A donor and its image at an impenetrable interface

Let r₁ and r₂ be the distances from z = −5 and z = 5 on the axis. An electron is kept to z > 0, with ψ = 0 on the boundary and H = −½∇² − 0.5/r₁ − 1/r₂ (its own image is neglected), in effective atomic units. Enclose E, the lowest level with L_z = 1, in the 3D continuum.

Bounds are rounded outwards (lower ones down, upper ones up), as are the least and greatest ratios before they are added. Gaps come from the printed numbers.

Removing the wall and merging the charges gives E ≥ −9/32. Dropping the image and moving the wall up to the nucleus instead gives E ≤ −1/18.

With ξ, η = (r₁ ± r₂)/10 and ψ = (x + iy) f(ξ)g(η), 2r₁r₂(H − ε)ψ/ψ = α(ξ) + β(η), where
  αf = (1 − ξ²)f″ − 4ξf′ − (50εξ² + 15ξ)f,
  βg = (η² − 1)g″ + 4ηg′ + (50εη² − 5η)g.
For positive f and g that vanish at the wall, min α + min β ≥ 0 proves E ≥ ε, and max α + max β ≤ 0 proves E ≤ ε, since (H − ε)ψ/ψ then has one sign (Barta). Write ε = −p²/50. Put t = (ξ − 1)/(ξ + 1) in f and η = 1 − t in g, with derivatives in t from now on. The form f = e^(−pξ)(ξ + 1)^σ u(t), with σ = 7.5/p − 2, keeps α bounded. When a quotient's numerator and denominator are expanded in t^j(1 − t)^(n − j), it is a weighted mean of the ratios of their coefficients.

At p = 2.88:
  72αu = −(72t − 144t² + 72t³)u″ − (144 − 886.44t − 87t²)u′ + (259.6368 − 69.78125t)u,
  u = 12 + t,
  α = (2971.6416 + 308.7018t + 17.21875t²)/[72(12 + t)],
  with ratios 2971.6416/864 ≈ 3.439, 6251.985/1800 ≈ 3.473, 3297.56215/936 ≈ 3.523.
  βg = −(2t − t²)g″ − (4 − 4t)g′ − (13.2944 − 21.5888t + 8.2944t²)g, and a finite β needs g″(1) = 0,
  g = (1 − t)(24 − 36t + 37t² − 23t³ + 9t⁴ − t⁵) = 24 − 60t + 73t² − 60t³ + 32t⁴ − 10t⁵ + t⁶,
  β = (−79.0656 + 120.7296t − 174.1552t² + 337.1552t³ − 493.0848t⁴ + 344.3648t⁵ − 96.2384t⁶ + 8.2944t⁷)/(24 − 36t + 37t² − 23t³ + 9t⁴ − t⁵),
  with ratios −79.0656/24 ≈ −3.294, −432.7296/132 ≈ −3.278, −1110.1552/325 ≈ −3.416, −1489.9728/462 ≈ −3.225, −1238.72/407 ≈ −3.044, −702.944/222 ≈ −3.166, −238/70 ≈ −3.400, −32/10 ≈ −3.200.
Since 3.43 − 3.42 > 0, E ≥ −0.16589.

At p = 2.84:
  5041αu = −(5041t − 10082t² + 5041t³)u″ − (10082 − 60886.76t − 6461t²)u′ + (15848.4496 − 5300.75t)u,
  u = 12 + t,
  α = (180099.3952 + 13126.2096t + 1160.25t²)/[5041(12 + t)],
  with ratios 180099.3952/60492 ≈ 2.977, 373325/126025 ≈ 2.962, 194385.8548/65533 ≈ 2.966.
  βg = −(2t − t²)g″ − (4 − 4t)g′ − (13.0656 − 21.1312t + 8.0656t²)g,
  g = (1 − t)(24 − 36t + 37t² − 23t³ + 9t⁴ − t⁵) = 24 − 60t + 73t² − 60t³ + 32t⁴ − 10t⁵ + t⁶,
  β = (−73.5744 + 101.5104t − 143.7248t² + 306.7248t³ − 472.0352t⁴ + 334.7552t⁵ − 93.7216t⁶ + 8.0656t⁷)/(24 − 36t + 37t² − 23t³ + 9t⁴ − t⁵),
  with ratios −73.5744/24 ≈ −3.066, −413.5104/132 ≈ −3.133, −1079.7248/325 ≈ −3.322, −1464.3472/462 ≈ −3.170, −1227.28/407 ≈ −3.015, −700.656/222 ≈ −3.156, −238/70 ≈ −3.400, −32/10 ≈ −3.200.
Since 2.98 − 3.01 < 0, E ≤ −0.16131.

Polynomials fitted to flatten α and β do better, and are checked exactly. Numerical solutions guide the fits and each ε. The ranges are taken at ε ≈ E, and gaps are relative to the free level's binding 1/8 for charge 1.
degree | range of α | range of β | lower | upper | relative gap | seconds
2 | 3.0e-5 | 13 | −0.41 | −0.08 | 2.6 | 0.2
3 | 5.0e-7 | 2.1 | −0.199 | −0.157 | 0.34 | 0.2
4 | 1.5e-8 | 1.3 | −0.176 | −0.156 | 0.16 | 0.2
6 | 3.9e-11 | 0.037 | −0.16390 | −0.16341 | 0.0039 | 0.1
8 | 2.2e-13 | 0.0012 | −0.163668 | −0.163651 | 1.4e-4 | 0.1
11 | 6.9e-15 | 9.0e-6 | −0.16365984 | −0.16365971 | 1.0e-6 | 0.2
α and β approach the separation constants 3.219 and −3.219 (uncertified).

Varying the nucleus's z:
nucleus's z | lower | upper
3.5 | −0.16432 | −0.16431
4.5 | −0.16457 | −0.16456
5 | −0.16366 | −0.16365
7 | −0.15777 | −0.15776